Delsarte–Yudin bounds for 136 axes on ℝP⁴ with the Coulomb repulsion 1/r

N = 136 undirected axes in ℝ⁵ act as classical particles. Two at an angle θ have the distance r = sin θ. The energy E sums 1/r over all 9180 pairs, and E₀ is its minimum.

Bounds are rounded outwards (lower ones down, upper ones up). Gaps come from the printed bounds, and shares of the gap are rounded so that they add up.

With t = cos²θ, a pair has f(t) = 1/(1 − t)^(1/2). The zonal polynomials of ℝP⁴ are P₁ = (5t − 1)/4, P₂ = (21t² − 14t + 1)/8, P₃ = (429t³ − 495t² + 135t − 5)/64, P₄ = (2431t⁴ − 4004t³ + 2002t² − 308t + 7)/128, P₅ = (29393t⁵ − 62985t⁴ + 46410t³ − 13650t² + 1365t − 21)/512, … By the addition theorem, each structure factor S_k = 1 + (1/68) Σ_pairs P_k(t) is a sum of squares. For h = Σ c_k P_k,
E = 9248 c₀ − 68 h(1) + Σ_pairs (f − h) + 68 Σ_(k≥1) c_k S_k,
so E₀ ≥ 9248 c₀ − 68 h(1) if h ≤ f and c₁, c₂, … ≥ 0.

Where should h touch f? The uniform moments are ⟨t^j⟩ = 1/5, 3/35, 1/21, 1/33, 3/143, 1/65, … If S₁ to S_m vanished, a particle's 135 partners would have Σ t^j = 136⟨t^j⟩ − 1 = 131/5, 373/35, 115/21, 103/33, 265/143, 71/65, … up to j = m. Rule m, the Gauss or Radau quadrature for these sums, puts w partners at each root t of a polynomial. As f's derivatives are nonnegative, its Hermite interpolant there is an h ≤ f. Each has c_k ≥ 0, and proves E₀ ≥ 68 Σ w f. The last column is the rule's own 1 + Σ w P_(m+1)(t), which no real configuration can make negative. All entries are calculated from the unrounded t and w.
m | polynomial | t (w) | f(t) | lower bound | S_(m+1)
1 | 675t − 131 | 0.194 (135) | 1.114 | 10225 | −15
2 | t(917t − 373) | 0 (70.59), 0.407 (64.41) | 1.000, 1.298 | 10486 | −7.7
3 | 2541t² − 1554t + 101 | 0.074 (100.02), 0.538 (34.98) | 1.039, 1.471 | 10565.7 | −3.7
4 | t(3333t² − 2610t + 365) | 0 (44.97), 0.182 (66.64), 0.601 (23.39) | 1.000, 1.106, 1.583 | 10586.52 | −0.50
5 | 14157t³ − 11715t² + 1935t − 25 | 0.014 (54.85), 0.206 (57.96), 0.607 (22.19) | 1.007, 1.122, 1.596 | 10587.68 | 4.4
At m = 6, the rule has a root outside (0, 1). Rule 5 has S₇ = 0.063, S₈ = −1.1, S₉ = 2.8, S₁₀ = 0.092, S₁₁ = 2.0.

For an explicit h of degree 4, round the nodes to 0, 0.2, 0.2, 0.6, 0.6 (doubled where h is tangent). Calculated unrounded and shown to 6 decimals, f's divided differences are
order 0: 1, 1.118034, 1.118034, 1.581139, 1.581139
order 1: 0.59017, 0.698771, 1.157762, 1.976424
order 2: 0.543006, 1.147477, 2.046654
order 3: 1.007451, 2.247941
order 4: 2.067483
h = 1 + 0.59017t + 0.543006t(t − 0.2) + 1.007451t(t − 0.2)² + 2.067483t(t − 0.2)²(t − 0.6)
= 1 + 0.472247t + 0.718921t² − 1.060032t³ + 2.067483t⁴
= 1.168245 + 0.915519 P₁ + 0.656125 P₂ + 0.349872 P₃ + 0.10886 P₄.
Here f − h = t(t − 0.2)²(t − 0.6)² f⁽⁵⁾(ξ)/120 ≥ 0, h(1) = 3.19862 and E₀ ≥ 10586.4.

Rule 5 violates S₈ ≥ 0. Linear programs go further, with h ≤ f proved in interval arithmetic.
degree | k > 5 held at S_k ≈ 0 | nearest shells t (w) with w ≥ 0.01, uncertified | lower bound | next S_k ≤ −0.002 (k ≤ 20) | seconds
8 | 7, 8 | 0.077 (32.69), 0.233 (45.49), 0.611 (21.44) | 10588.22 | S₁₁ = −0.16 | 0.06
11 | 7, 8, 11 | 0.081 (31.88), 0.234 (44.85), 0.611 (21.42) | 10588.23 | – | 0.06

The best of 639 numerical descents has, numerically, 136 inequivalent sites, with t from 0 to 0.719. Its verified energy gives 10588.23 ≤ E₀ ≤ 10590.88. Random positions average 10814.9, so the correlation energy (the amount that the upper bound saves) is 224.0. Relative to the correlation energy, the gap is 163% at degree 1, 47% at 2, 11% at 3, 1.9% at 4, 1.4% at 5, 1.2% at 8 and 1.2% at 11.

Of the remaining gap of 2.65, Σ (f − h) supplies 57.1% (all shares are uncertified, and from unrounded values). Here the trial's pairs are assigned to the relaxed optimum's nearest shell in t:
r | partners, relaxed | partners, trial | share of gap
0.624 | 21.4 | 21.35 | 48.6%
0.875 | 44.8 | 41.59 | 8.0%
0.958 | 31.9 | 31.21 | 0.4%
0.999 | 36.8 | 40.85 | 0.1%
The S_k supply 42.9%. Forbidding P_k at degree 11 adds the last column to the relative gap. A 0 means zero within the solvers' tolerance.
k | c_k | relaxed S_k | trial S_k | share of gap | loss
1 | 0.915 | 0 | 6.3×10⁻⁵ | 0.1% | 527%
2 | 0.653 | 0 | 0.00087 | 1.5% | 137%
3 | 0.346 | 0 | 0.0056 | 4.9% | 40%
4 | 0.104 | 0 | 0.024 | 6.5% | 8.5%
5 | 0 | 0.16 | 0.64 | 0% | 0
6 | 0 | 4.1 | 3.1 | 0% | 0
7 | 0.0169 | 0 | 0.43 | 18.7% | 0.21%
8 | 0.0102 | 0 | 0.34 | 9.0% | 0.25%
9 | 0 | 0.72 | 0.85 | 0% | 0
10 | 0 | 2.5 | 1.5 | 0% | 0
11 | 0.000851 | 0 | 0.99 | 2.2% | 0.0039%

No slack term can exceed the gap, so a ground state has every r ≥ 0.17 (by interval bounds on the last f − h; the trial's least is 0.530) and S₁ ≤ 2.65/(68c₁) ≤ 0.043.